Closed-walk bounds for the Γ-matrix Kitaev model on a 1/6-depleted kagome lattice, K = (2, 3, 3, 3)

Spins 3/2, each with five anticommuting Hermitian matrices Γ that square to 1, sit on an infinite kagome lattice with 1/6 of its sites removed. Its 2D cell has five sites (A, B, C1, C2, D), and B(1,0) is B shifted by (1,0) cells. Each cell's eight bonds form four symmetry classes:
class 1, K₁ = 2: A–C1, A–C2 (making three-site paths)
class 2, K₂ = 3: A–B, A–B(1,0) (making chains)
class 3, K₃ = 3: B–C1, B–C2(−1,0) (making three-site paths)
class 4, K₄ = 3: C1–D(0,−1), C2–D (making three-site paths)
A site uses a different Γ for each of its bonds in H = Σ K ΓᵢΓⱼ. Bound the ground-state energy per site, e, without assuming a flux sector.

Bounds are rounded outwards (lower ones down, upper ones up). Gaps come from the printed bounds.

Kitaev's mapping turns H into free Majorana fermions with conserved bond signs uᵢⱼ = −uⱼᵢ = ±1. For the best signs, e = −⟨|ε|⟩/2, averaged over the eigenvalues ε of Mᵢⱼ = iKuᵢⱼ. Row sums show |ε| ≤ 12. The moments μₙ = ⟨εⁿ⟩ count closed walks, and odd loops cancel against their reverses. Let w₁ be the mean product of iu around these loops, from −1 (π flux) to 1:
w₁: A–C1–D(0,−1)–C2(0,−1)–B(1,−1)–A(1,−1)–C2(1,−1)–D(1,−1)–C1(1,0)–B(1,0), one decagon a cell
With ΣK² = 26 at A, 36 at B, 22 at C1 and 18 at D,
  μ₂ = 124/5
  μ₄ = 5492/5
  μ₆ = 288952/5
  μ₈ = 16441508/5
  μ₁₀ = 976158664/5 + 104976w₁
  μ₁₂ = 59492489528/5 + (105815808/5)w₁ + 14644152v
where −1 ≤ v ≤ 1 averages the 15 further loops a cell that 12 steps can trace.

Cauchy–Schwarz gives e ≥ −√μ₂/2 ≥ −2.4900. An even polynomial that touches t = |ε| from above at 3 and 7 uses more:
  53361 + 9223t² − 137t⁴ + t⁶ − 42000t = (t − 3)²(t − 7)²(121 + 20t + t²) ≥ 0.
Averaging gives 42000⟨|ε|⟩ ≤ 189401 for any flux. So e ≥ −189401/84000 > −2.2548.

For a trial sector, take u = 1 along each bond as listed, but −1 on A(1,0)–C1(1,0) and A(1,0)–B(1,0), repeated by (2,0) and (0,1). Then w₁ = 1, and this sector has μ₄ = 5492/5 and μ₆ = 288952/5. Hölder's inequality gives e ≤ −√(μ₂³/μ₄)/2 ≤ −1.8632, and polynomials under |ε| of degree 8, 12, 16, 20 and 60 give −2.0544, −2.1201, −2.1587, −2.1764 and −2.1906. An uncertified band sum is −2.1907.

Any even polynomial above |ε| on [0, 12] bounds e from below once every loop is given its worst flux. A linear program picks one of each degree, and Sturm's theorem checks it. An entry keeps the bound of an earlier polynomial, of the same or a lower degree, where that is higher. The last two columns describe the uncertified optimum, and like the gap they use the loop relations.
degree | loop types | e ≥ | with loop relations | relative gap to −2.1906 | touches at t | w₁
2 | 0 | −2.4900 | −2.4900 | 14% | 5.0 | –
4 | 0 | −2.3999 | −2.3999 | 9.6% | 4.6, 12.0 | –
6 | 0 | −2.2507 | −2.2507 | 2.7% | 2.9, 7.4 | –
8 | 0 | −2.2400 | −2.2400 | 2.3% | 2.8, 7.2, 12.0 | –
10 | 1 | −2.2051 | −2.2051 | 0.66% | 2.1, 5.5, 7.9 | 1
12 | 10 | −2.2028 | −2.2028 | 0.56% | 2.0, 5.4, 7.9, 12.0 | 1
14 | 20 | −2.1958 | −2.1956 | 0.23% | 1.8, 4.7, 6.7, 8.0 | 1
16 | 46 | −2.1956 | −2.1951 | 0.21% | 1.8, 4.6, 6.6, 8.0, 12.0 | 1
18 | 159 | −2.1952 | −2.1932 | 0.12% | 1.7, 4.0, 5.7, 7.3, 8.1 | 1
20 | 369 | −2.1952 | −2.1930 | 0.11% | 1.7, 3.9, 5.6, 7.2, 8.1 | 1
The 3278 loop relations at degree 20 are among the linear inequalities that follow when two loops' signs fix that of a third.

The best lower bound is the table's entry for degree 20 with loop relations, from a separate polynomial that isn't printed. So −2.1930 ≤ e ≤ −2.1906. At degree 20 with the loop relations, w₁ ≤ 0.48 would force e ≥ −2.1905, so over 74% of those decagons have zero flux.